The two lowest [3,1]S° levels of four electrons on a many-valley donor of charge 10, by Lehmann's method

In an isotropic effective-mass model, four electrons with spin and valley labels are bound to a fixed charge Z = 10. In the continuum and in effective hartree, H = Σᵢ(pᵢ²/2 − 10/rᵢ) + Σᵢ<ⱼ 1/rᵢⱼ. The sector [3,1]S° has an orbital function of Young symmetry [3,1] (three electrons can share an orbital, but not four), L = 0 and odd parity, with multiplets at E₁ ≤ E₂ ≤ …. Enclose E₁ and E₂.

Bounds and ranges are rounded outwards (lower ends down, upper ends up), with c and η rounded up. Gaps and the last table's ranges come from the printed numbers.

For a large nuclear charge Z, first-order perturbation theory gives:
order as Z → ∞ | configuration | energy | at Z = 10
1 | 1s2p²3p | −(29/36)Z² + 0.9500Z | −71.06
2 | 1s2p²4p | −(25/32)Z² + 0.8348Z | −69.78
3 | 1s2p²5p | −(77/100)Z² + 0.7771Z | −69.23

Lehmann's method needs a proved count of the [3,1]S° levels below some ρ. Bazley's inequality 1/r₁₂ ≥ P(P r₁₂ P)⁻¹P gives solvable Hamiltonians below H, where P projects on pairs from a set of hydrogenic and compact Slater-type orbitals. All omitted orbitals of each l are lowered to the first of them (marked ≥) and feel no repulsion, so the lowest state that uses one is infinitely degenerate, and caps every bound.
orbitals | states | cap (core + omitted orbitals) | E₁ ≥ | E₂ ≥ | E₃ ≥
no repulsion | – | – | −80.556 | −78.125 | −77
1s, 2p–5p | 24 | [1,1]P° + ≥3d, ≥3d at −71.661 | −72.700 | −71.661 | −71.661
1s, 2p–7p, 3d | 318 | [2,1]Pᵉ + ≥8p at −70.249 | −72.652 | −71.185 | −70.540
1s, 2p–7p, 3d + 2 compact | 658 | [2,1]Pᵉ + ≥8p at −69.922 | −72.280 | −70.842 | −70.208
1s, 2p–7p, 3d + 5 compact | 1896 | [2,1]Pᵉ + ≥8p at −69.717 | −72.021 | −70.615 | −69.992
1s, 2p–7p, 3d + 9 compact | 5220 | [2,1]Pᵉ + ≥8p at −69.669 | −71.960 | −70.560 | −69.938
1s, 2p–7p, 3d + 25 compact | 70464 | [2,1]Pᵉ + ≥8p at −69.624 | −71.903 | −70.505 | −69.887

From above, 500 Gaussians exp(−Σ aᵢⱼ rᵢ·rⱼ) times u·(v × w), with u, v and w linear in the rᵢ, projected on [3,1]S°, give E₁ ≤ −71.85944 and E₂ ≤ −70.4617. E₁ and E₂ are at least 1.3 apart; E₂ and E₃ are at least 0.57 apart. So exactly two levels lie below ρ = −69.887.

If (H − x)(H − ρ)/(H + c) is negative on a j-dimensional trial space, with H + c > 0, at least j levels lie between x and ρ. For normalized Ritz vectors ψᵢ with values Uᵢ, the inverse is needed only on Rᵢ = (H − Uᵢ)ψᵢ, and only from above (Goerisch). Split H into kinetic and potential energy, T + V. In this sector H ≥ −71.903, so a dilation gives 0.86T + V ≥ −71.903/0.86. Hence H + c ≥ 0.14(T + 40) for c = 89.3 ≥ 0.14 × 40 + 71.903/0.86. Heat kernels then give a matrix η ≥ ⟨Rᵢ,(T + 40)⁻¹Rⱼ⟩. As (ρ + c)/0.14 ≤ 139, level i loses about 139ηᵢᵢ/(ρ − Uᵢ) while that is well below the spacings. Otherwise a higher vector's loss can drag down the levels beneath it. The proved bounds solve the whole 2×2 problem, in ball arithmetic.
15 Gaussians (2.2 s):
  U₁ = −71.469, ‖R₁‖² = 1370, η₁₁ = 0.248, proved E₁ ≥ −87.9
  U₂ = −70.039, ‖R₂‖² = 1390, η₂₂ = 0.268, proved E₂ ≥ −81.3
50 Gaussians (13 s):
  U₁ = −71.827, ‖R₁‖² = 575, η₁₁ = 0.0233, proved E₁ ≥ −75.44
  U₂ = −70.426, ‖R₂‖² = 539, η₂₂ = 0.0264, proved E₂ ≥ −73.32
180 Gaussians (120 s):
  U₁ = −71.8579, ‖R₁‖² = 154, loss ≈ 139 × 0.00134/1.97 = 0.095, proved E₁ ≥ −71.9520
  U₂ = −70.459, ‖R₂‖² = 161, loss ≈ 139 × 0.00166/0.572 = 0.40, proved E₂ ≥ −70.851
500 Gaussians (980 s):
  U₁ = −71.85944, ‖R₁‖² = 32.8, loss ≈ 139 × 9.23×10⁻⁵/1.97 = 0.0065, proved E₁ ≥ −71.86593
  U₂ = −70.4617, ‖R₂‖² = 47.1, loss ≈ 139 × 1.28×10⁻⁴/0.575 = 0.031, proved E₂ ≥ −70.4926

Lower bounds with 500 Gaussians, and gaps relative to binding energies of about 3.06 and 1.66:
method | E₁ | E₂
comparison Hamiltonian | −71.903 (1.4%) | −70.505 (2.6%)
Lehmann without the weight 1/(H + c) | −152.4 (2600%) | −88.5 (1100%)
one vector, ρ = the next comparison level | −71.86858 (0.30%) | −70.4926 (1.9%)
one vector, ρ = the bound just proved for the level above | −71.86850 (0.30%) | −70.4926 (1.9%)
both vectors together | −71.86593 (0.21%) | −70.4926 (1.9%)
For E₁, moving ρ from −70.505 to −69.887 by including the higher vector narrows the gap by a factor of 1.4.

Only a core of unnatural parity couples with a free electron to S°. The [3,1]S° continuum starts at the lowest [2,1]Pᵉ level of three electrons, which a separate calculation puts in [−68.8046, −68.8043]. The best enclosures follow, with each binding energy also written as 24.5/ν². The last two columns are the trial states', and uncertified.
i | Eᵢ | Eᵢ − E₁ | binding | ν | ⟨Σrᵢ⟩ | repulsion
1 | [−71.86593, −71.85944] | 0 | [3.0548, 3.0617] | [2.8287, 2.8320] | 2.92 | 7.894
2 | [−70.4926, −70.4617] | [1.366, 1.405] | [1.657, 1.689] | [3.808, 3.846] | 4.36 | 6.980